TM gap above band 4 of a centred rectangular photonic crystal of square rods, with plane group c2mm

Light in the plane of an infinite crystal obeys −∇²E = (2πν)² εE, for the field perpendicular to the plane, where ν is 1 over the vacuum wavelength. The cell is spanned by perpendicular vectors of lengths 1 and 1.25, with the extra translation (1/2, 1/2). With centres in fractional coordinates, ε = 4 in squares of side 0.18 (parallel to the axes) centred at (0, 1/4) and (0, 3/4); ε = 4 in squares of side 0.14 (parallel to the axes) centred at (0.2, 0) and (0.3, 1/2); and ε = 1 elsewhere. Bound max ν₄(k) and min ν₅(k) over the Brillouin zone.

Bounds, including that on |k|, are rounded outwards (lower ones down, upper ones up). So are the percentages that bound gap/midgap, which come from the printed bounds on ν.

Wave vectors are listed in the reciprocal basis, so exp(2πi G·r) is periodic for integers G = (h, j) with h + j even, and |G|² = h² + 0.64j². The squares fill f = 4×0.18²/1.25 ≈ 0.1037 and 4×0.14²/1.25 ≈ 0.06272 of the cell. So ε has mean 1.499 and Fourier coefficients 3 × Σ f F S, where F is the product of sin x/x at x = π × side × each Cartesian component of G, and S is the mean of exp(−2πi G·r) over the centres. These are the first few, with each entry calculated from unrounded values:

G | G² | F | S | coefficient
(1, 1) | 1.64 | 0.916, 0.948 | 0, 0.309 | 0.055
(0, 2) | 2.56 | 0.869, 0.919 | −1, 1 | −0.097
(2, 0) | 4 | 0.800, 0.876 | 1, −0.809 | 0.116
(2, 2) | 6.56 | 0.695, 0.805 | −1, −0.809 | −0.339
(1, 3) | 6.76 | 0.682, 0.798 | 0, 0.309 | 0.046
(3, 1) | 9.64 | 0.565, 0.719 | 0, −0.809 | −0.109
(0, 4) | 10.24 | 0.537, 0.701 | 1, 1 | 0.299

Write [g] for a function's matrix in the kept plane waves. Ritz's method, with [ε], gives upper bounds. By Cauchy–Schwarz, multiplication by a positive g is at least the operator that is [1/g]⁻¹ on those waves and 0 on the rest. Apply that to g = c − ε, with a constant c > 4. The omitted waves then decouple and see ε = c. So replacing [ε] by c − [1/g]⁻¹ gives lower bounds, so long as each omitted wave has |k + G|² ≥ cν².

Symmetry and time reversal leave 1/4 of the zone, a quadrilateral with corners Γ = (0, 0), (0, 1), (41/50, 0) and (9/50, 1). There |k| ≤ 0.820, so c = (least omitted |G| − 0.820)²/1.52², rounded down, serves up to ν = 1.52. Where a coarse search puts the edges:

waves | next G² | c | ν₄ at about (0.205, 0) | ν₅ at Γ | time
17 | 9.64 | 2.25 | ≤ 1.094, no lower bound | ≤ 1.199, no lower bound | 4 ms
41 | 23.04 | 6.85 | [1.026, 1.070] | [1.143, 1.187] | 9 ms
131 | 66.56 | 23.3 | [1.0597, 1.0647] | [1.1778, 1.1815] | 40 ms
349 | 179.84 | 68.6 | [1.06329, 1.06420] | [1.18040, 1.18110] | 0.3 s

With 349 waves, the symmetry points and corners have:

k | vacuum ν² | ν₄ | ν₅
Γ | 0, 41/25 (×4) | [1.052, 1.054] | [1.180, 1.182]
(1/2, 1/2) | 0.41 (×2), 1.69 (×2), 2.41 (×2) | [0.973, 0.975] | [1.311, 1.313]
(0, 1) | 16/25 (×2), 1 (×2), 89/25 (×4) | [0.824, 0.825] | [1.426, 1.427]
(41/50, 0) | 0.67 (×3), 1.39, 3.23 (×2) | [0.912, 0.914] | [1.400, 1.402]

The quadratic form is convex in k. So on a triangle, the top Ritz value in the centre's four lowest states is greatest at a corner, and bounds ν₄ from above. Five triangles give ν₄ ≤ 1.1710:

corners | its ν there
Γ, (0, 1/2), (9/100, 1/2) | 1.1255, 0.9411, 0.9422
Γ, (1/2, 1/2), (9/50, 1) | 1.1710, 1.0470, 0.9796
Γ, (41/50, 0), (1/2, 1/2) | 1.1450, 1.0594, 1.0136
(0, 1/2), (0, 1), (9/100, 1/2) | 0.9324, 0.8279, 0.9356
(9/100, 1/2), (0, 1), (9/50, 1) | 0.9460, 0.8284, 0.9165

For ν₅, take the lower-bound form, replace it by its tangent in k at the centre, and add a large penalty, of rank four, on its own four lowest states there. The least eigenvalue is then at most ν₅², and concave in k, so it's least at a corner. Five triangles give ν₅ ≥ 1.0524, as the worst cell keeps the better bound that the same test gave on a larger cell, from which it was cut:

corners | its ν there | bound kept from a larger cell
Γ, (0, 1), (9/100, 1/2) | 1.0763, 1.3735, 1.2676 | –
Γ, (1/2, 1/2), (9/100, 1/2) | 1.0887, 1.2610, 1.2243 | –
Γ, (41/50, 0), (1/2, 1/2) | 1.0428, 1.2609, 1.2660 | 1.0524 on Γ, (41/50, 0), (9/50, 1)
(9/100, 1/2), (0, 1), (9/50, 1) | 1.2432, 1.4182, 1.3925 | –
(9/100, 1/2), (1/2, 1/2), (9/50, 1) | 1.2514, 1.2196, 1.3696 | –

Now bisect the worst cell repeatedly, each half keeping its parent's bound if that is better.

triangles | max ν₄ ≤ | min ν₅ ≥ | gap/midgap ≥ | time
2 + 2 | 1.2151 | 1.0189 | not proved | 0.1 s
5 + 5 | 1.1710 | 1.0524 | not proved | 0.5 s
20 + 20 | 1.0742 | 1.1717 | 8.6% | 2.1 s
80 + 80 | 1.0654 | 1.1804 | 10.2% | 9.8 s

So 1.0654 < ν < 1.1804 has no TM mode. Conversely ν₄ ≥ 1.0643 at about (0.256, 0) and ν₅ ≤ 1.1811 at Γ, which encloses both edges and limits the ratio to 10.5%. Before rounding, the cutoff's uncertainty in those two levels makes up nearly all of the enclosures' combined width. Those two Ritz states hold 80% and 24% of their electric energy where ε = 4.

TE modes fill this gap: band 4 runs from below 0.92 at (0, 1) to above 1.195 at Γ.

With 143 waves and other sizes:

side | max ν₄ | min ν₅
0.15, 0.11 | [1.148, 1.158] | [1.228, 1.232]
0.17, 0.13 | [1.085, 1.094] | [1.195, 1.201]
0.19, 0.15 | [1.033, 1.041] | [1.155, 1.161]
0.21, 0.17 | [0.990, 0.997] | [1.107, 1.115]

Raising ε anywhere lowers every frequency, so 1.094 < ν < 1.155 stays free of TM modes even if each side errs independently by up to 0.01.